Josephson array at offset charge 1/2 on the Laves graph: moment bootstrap

On the infinite Laves graph (the cubic (10,3)-a net), each site has a phase θ and an integer charge n = −i∂/∂θ. A site has 3 neighbours. With ν = n − 1/2 and θ_ij = θ_i − θ_j,
H = ½ Σ ν_i² − ¼ Σ_⟨ij⟩ cos θ_ij.
Bound the ground-state energy per site, e.

Bounds and proved ranges are rounded outwards (lower ends down, upper ends up). Gaps come from the rounded bounds.

A first lower bound is an uncertainty relation. Let C + iS = ¼ Σ_j exp i(θ − θ_j) around a site, so that C² + S² ≤ 9/16. For A = ν − i(2/3)S, A†A ≥ 0 reads ν² ≥ (2/3)C − (4/9)S². A site's energy is at least ½ν² − ½C ≥ (2/9)C² − (1/6)C − 1/8, so e ≥ −5/32. Using instead ν² ≥ 1/4 and C ≤ 3/4 gives −1/4.

Trial states give the upper bounds −0.0064 from a mean-field product with ⟨n⟩ = 0.50 and |⟨exp iθ⟩| = 0.67; −0.0133 from a product of clusters of 4 sites.

The bootstrap works with the moments of a large periodic lattice's ground state, which stays a ground state when averaged over the space group, complex conjugation, the global phase and (θ, ν) → (−θ, −ν). Let 1 be a neighbour of site 0, with a prime for another such neighbour, and average over the choices. Products are Weyl-ordered. Then
e = ½⟨ν²⟩ − (3/8)⟨cos(θ₀ − θ₁)⟩.
Minimizing this under constraints that the ground state obeys gives a lower bound. For any operators O, the matrix ⟨O†O′⟩ is positive (positivity), and ⟨[H, O]⟩ = 0 (stationarity). As no O can lower the energy, the matrix G(O, O′) = ½⟨O†[H, O′] + O′†[H, O]⟩ is positive too (stability). For example,
⟨[H, ν₀ exp i(θ₀ − θ₁)]⟩ = −1/8 − ¼⟨cos(θ₁ − θ₁′)⟩ − ⟨ν₀ν₁ cos(θ₀ − θ₁)⟩ + ⟨ν₀² cos(θ₀ − θ₁)⟩ + (1/8)⟨cos(2θ₀ − 2θ₁)⟩ + ¼⟨cos(2θ₀ − θ₁ − θ₁′)⟩ = 0
G(ν, ν) = (3/8)⟨cos(θ₀ − θ₁)⟩
G(exp(iθ), exp(iθ)) = 1/2
G(ν exp(iθ), ν exp(iθ)) = 1/8 + (3/2)⟨ν²⟩ + (3/8)⟨cos(θ₀ − θ₁)⟩
G(exp(iθ), ν exp(iθ)) = 1/4 + ⟨ν²⟩

The first rung is positivity for the operators 1, ν₀, and ν_j and exp ±iθ_0j for the 3 neighbours j of site 0. Later rungs add stationarity and stability, which grow with the moments in use, and these groups of operators (not counting any that the first rung has):
phases (22 operators): exp iθ within three steps
far (54 operators): ν and exp iθ_ij on bonds with an end within two steps
two-step (18 operators): exp iθ_ik for two-step paths ijk that contain site 0
doubles (36 operators): exp 2iθ_ij on bonds with an end within one step, and exp ±i(θ_ji + θ_jk) for paths ijk that contain site 0
kicks (56 operators): exp iθ_i times 1, ν_i, ν_j or exp iθ_ij on the same bonds
currents (36 operators): ν_i exp ±iθ_ij there
integers: ⟨O†N(N − 1)O′⟩ is positive for phase factors O, as N = n₀ or n₀ + n_j is a whole number
Each dual certificate is checked in interval arithmetic. Its residual is controlled by a priori bounds from ⟨ν²⟩ ≤ 1.0, which holds because e is at most the energy of n = 0.

Each row keeps the earlier constraints. Where there was a choice, the first column shows the gap that each candidate would leave, and the best was taken. Gaps to −0.0133 are relative to the best trial state's gain over the state n = 0, which is 1/8 + 0.0133 = 0.1383.
gap if added | added | moments | largest matrix | e ≥ | gap | seconds (other candidates excluded)
– | first rung | 7 | 11 | −0.1256 | 81% | 0.01
phases 81%, far 73%, two-step 68%, doubles 59%, kicks 45%, currents 49%, integers 72%, stationarity 81%, stability 81% | kicks | 84 | 56 | −0.0759 | 45% | 0.04
phases 45%, far 45%, two-step 45%, doubles 45%, currents 45%, integers 31%, stationarity 45%, stability 45% | integers | 134 | 56 | −0.0557 | 31% | 0.06
phases 30%, far 31%, two-step 31%, doubles 31%, currents 22%, stationarity 27%, stability 28% | currents | 171 | 56 | −0.0437 | 22% | 0.1
phases 21%, far 22%, two-step 21%, doubles 22%, stationarity 22%, stability 22% | phases | 199 | 68 | −0.0422 | 21% | 0.2
far 21%, two-step 20%, doubles 21%, stationarity 21%, stability 21% | two-step | 309 | 68 | −0.0411 | 20% | 0.2
far 20%, doubles 20%, stationarity 20%, stability 20% | doubles | 373 | 101 | −0.0405 | 20% | 0.3
far 19%, stationarity 19%, stability 19% | far | 678 | 155 | −0.0399 | 19% | 1
stationarity 19%, stability 18% | stability | 1578 | 155 | −0.0386 | 18% | 8
– | stationarity | 1578 | 155 | −0.0378 | 18% | 7
The last rung has 113 stationarity equations. Its gap is 34% without integers, 21% without currents, 19% without doubles, 19% without far, 19% without two-step, 19% without stability and still 18% without any one of stationarity, kicks or phases.

Some optimal moments of the first and last rungs follow. They are uncertified, and quantities at an optimum use their unrounded values. Extremizing a moment on the last rung, with the energy held below the best trial state's, proves a range for it. A dash marks a first-rung moment that isn't in e, or a range that wasn't calculated.
moment | first rung | last rung | proved range
⟨ν²⟩ | 0.14 | 0.30 | 0.27 to 0.40
⟨cos(θ₀ − θ₁)⟩ | 0.52 | 0.51 | 0.39 to 0.56
⟨ν₀ν₁⟩ | – | −0.06 | −0.14 to 0.05
⟨cos(2θ₀ − 2θ₁)⟩ | – | 0.051 | –
At the last optimum, G(exp(iθ), ν exp(iθ))² ≤ G(exp(iθ), exp(iθ)) G(ν exp(iθ), ν exp(iθ)) reads 0.555² ≤ 0.500 × 0.773. In all, −0.0378 ≤ e ≤ −0.0133.

With kicks, integers, currents, phases and two-step added, at other Josephson couplings:
factor | e ≥ | trial state's e | ⟨ν²⟩
1/4 | 0.0901 | 0.0976 | 0.249 to 0.286
1/2 | 0.050 | 0.066 | 0.249 to 0.340
2 | −0.258 | −0.208 | 0.27 to 0.71
4 | −0.771 | −0.715 | 0.40 to 1.01